Ground-state conditions on ⟨ZZ⟩ for the transverse-field Ising antiferromagnet on an eight-coordinated cubic net, J = (0.2, 1), h = 1.5

Spins 1/2 with Pauli matrices X, Y, Z sit on an infinite eight-coordinated cubic net. Its 3D cell has six sites (A1 to A6), and A4(0,−1,0) is A4 shifted by (0,−1,0) cells. Each cell's 24 bonds form two symmetry classes:
class 1, J₁ = 0.2: A1–A2, A1–A3, A1–A4(0,−1,0), A1–A5(−1,−1,0), A2–A3, A2–A4(0,−1,−1), A2–A6(0,−1,−1), A3–A5(0,−1,0), A3–A6(1,0,0), A4–A5(−1,0,0), A4–A6, A5–A6(1,1,0) (making a connected net)
class 2, J₂ = 1: A1–A2(−1,−1,0), A1–A3(−1,0,−1), A1–A4(−1,−1,−1), A1–A5, A2–A3(0,−1,−1), A2–A4, A2–A6(1,0,−1), A3–A5(0,0,1), A3–A6(0,0,−1), A4–A5(−1,−1,−1), A4–A6(−1,0,−1), A5–A6 (making a connected net)
H = Σ J ZᵢZⱼ − h Σ Xᵢ counts each bond once, with h = 1.5. Bound z₁, the mean of ⟨ZZ⟩ over the class-1 bonds, from both sides, for every periodic state that has the least energy per site, e.

Bounds and ranges are rounded outwards (lower ends down, upper ends up). Widths and percentages come from the printed numbers.

Let z₁, z₂ be the means of ⟨ZZ⟩ over each class and x that of ⟨X⟩ over the sites. Then e = 0.4 z₁ + 2z₂ − 1.5 x. A ground state is stationary, ⟨[H, O]⟩ = 0 for any local O. It is also stable, ⟨P†[H, P]⟩ ≥ 0, as no local operator P can lower its energy (Bratteli–Kishimoto–Robinson). Both conditions are linear in the state, so they survive averaging over symmetries.

Call A1 site 0 and its neighbours A2, A3, A4(0,−1,0), A5(−1,−1,0), A5, A2(−1,−1,0), A3(−1,0,−1), A4(−1,−1,−1) sites 1 to 8. Then
  [H, Z₀]/2i = 1.5 Y₀
  [H, Y₀]/2i = −1.5 Z₀ − 0.2 X₀Z₁ − 0.2 X₀Z₂ − 0.2 X₀Z₃ − 0.2 X₀Z₄ − X₀Z₅ − X₀Z₆ − X₀Z₇ − X₀Z₈
For P = aZ₀ + ibY₀, stability reads a²(1.5 x) + 2ab(1.5) + b²(1.5 x − 0.8 z₁ − 4z₂) ≥ 0 for all real a and b. So x > 0 and, since |⟨ZZ⟩| ≤ 1, the determinant gives 1.5 x² + 4.8 x ≥ 1.5. That alone proves x ≥ 0.286.
Stationarity of Y₀Z₁, with equivalent strings merged, is
  −0.2 x + 1.5 ⟨Y₀Y₁⟩ − 1.5 z₁ − 0.2 ⟨X₀Z₁Z₂⟩ − 0.2 ⟨X₀Z₁Z₃⟩ − 0.2 ⟨X₀Z₁Z₄⟩ − ⟨X₀Z₁Z₅⟩ − ⟨X₀Z₁Z₆⟩ − ⟨X₀Z₁Z₇⟩ − ⟨X₀Z₁Z₈⟩ = 0.

Any state bounds e from above. These repeat a unit along the given cell vectors, perhaps with commuting or disjoint gates on top, so that interval arithmetic can evaluate them on the infinite lattice.
optimized unit | repeated by | e ≤
18 unentangled spins | (1,1,−1) (1,0,1) (0,1,1) | −2.0474
18 spins with 72 commuting gates exp(−iθSᶻSᶻ), one a bond, in local axes | (1,1,−1) (1,0,1) (0,1,1) | −2.0576
one 10-site and one 8-site cluster | (1,1,−1) (1,0,1) (0,1,1) | −2.0519
one 10-site and one 8-site cluster joined by three 4-site and two 3-site gates | (1,1,−1) (1,0,1) (0,1,1) | −2.0560

The matrix ⟨P†Q⟩ over any list of operators is positive semidefinite in every state. A ground state averaged over symmetries keeps its energy, so entries can be equated under translations and 12 point operations, and many vanish or coincide by spin symmetries and time reversal. Optimizing over the remaining entries, or moments, is a semidefinite program, whose dual certificate is verified in interval arithmetic. The list is centred on A1, with 1 included, and reach is the sum of an operator's sites' distances from the centre, in bonds. This positivity uses X, Y, Z to reach 1 (27); H's own bond strings to reach 2 (10); other Pauli strings on bonds to reach 2 (80). Stability uses X, Y, Z to reach 1 (27); bond strings to reach 1 (72). The equations come from those short products O of two listed operators whose commutator needs no new moment. Each row minimizes and maximizes z₁, and also e where no trial energy is assumed.
row | constraints | moments | equations | z₁ | width, of the possible 2 | e | seconds for z₁
1 | positivity, and e at most the unentangled state's | 332 | 0 | −0.334 to 0.662 | 50% | ≥ −2.4315 | 0.2
2 | positivity, and e at most the best trial state's | 332 | 0 | −0.334 to 0.638 | 49% | ≥ −2.4315 | 0.2
3 | positivity and stationarity, with no trial state | 332 | 6 | −0.334 to 0.917 | 63% | −2.4315 to 2.6421 | 0.2
4 | row 3, and stability for P on one site | 332 | 6 | −0.328 to 0.780 | 55% | −2.4315 to −1.5053 | 0.3
5 | row 3, and stability for sums of one-site operators | 470 | 29 | −0.324 to 0.773 | 55% | −2.4284 to −1.6379 | 0.5
6 | row 5, with bond strings in those sums | 1324 | 107 | −0.319 to 0.746 | 53% | −2.4168 to −1.7274 | 3
7 | row 6 without stationarity | 1324 | 0 | −0.325 to 0.755 | 54% | −2.4188 to −1.6979 | 3
8 | row 6, and e at most the best trial state's | 1324 | 107 | −0.319 to 0.568 | 44% | ≥ −2.4168 | 3
9 | row 8 with longer lists | 2529 | 107 | −0.311 to −0.037 | 14% | ≥ −2.1711 | 19

Row 9 takes X, Y, Z to reach 2 (159) for positivity. The trial energy alone (row 2) leaves a window of 0.972, stability and stationarity alone (row 6) leave 1.065, and together (row 8) they leave 0.887. With no wavefunction at all, the conditions prove e ≤ −1.7274, which is weaker than even the unentangled state.

The rows' certificates aren't printed. Row 9 gives the best lower bound on e, and a trial state the best upper one. So −2.1711 ≤ e ≤ −2.0576, which is 0.0102 to 0.1237 below the unentangled state's −2.0474.
The result is −0.311 ≤ z₁ ≤ −0.037, from row 9. The unentangled state has −0.272, and the best trial state has −0.264. Row 8 also bounds other symmetry-averaged means:
mean | proved range
z₂ | −0.875 to −0.447
x | 0.357 to 0.716
ZZ on A1–A4 (2 steps apart) | −0.612 to 0.697
ZZ on A1–A6 (2 steps apart) | 0.065 to 0.873

At other fields, row 6 needs no trial state to give:
h | z₁ | e | width of e's range, relative to its lower end
0.5 | −0.333 to 0.976 | −2.1634 to −0.7460 | 66%
1 | −0.329 to 0.896 | −2.2559 to −1.2466 | 45%
2 | −0.302 to 0.523 | −2.6506 to −2.2019 | 17%
2.5 | −0.275 to 0.299 | −2.9554 to −2.6771 | 9.4%
3.5 | −0.171 to 0.085 | −3.7332 to −3.6377 | 2.6%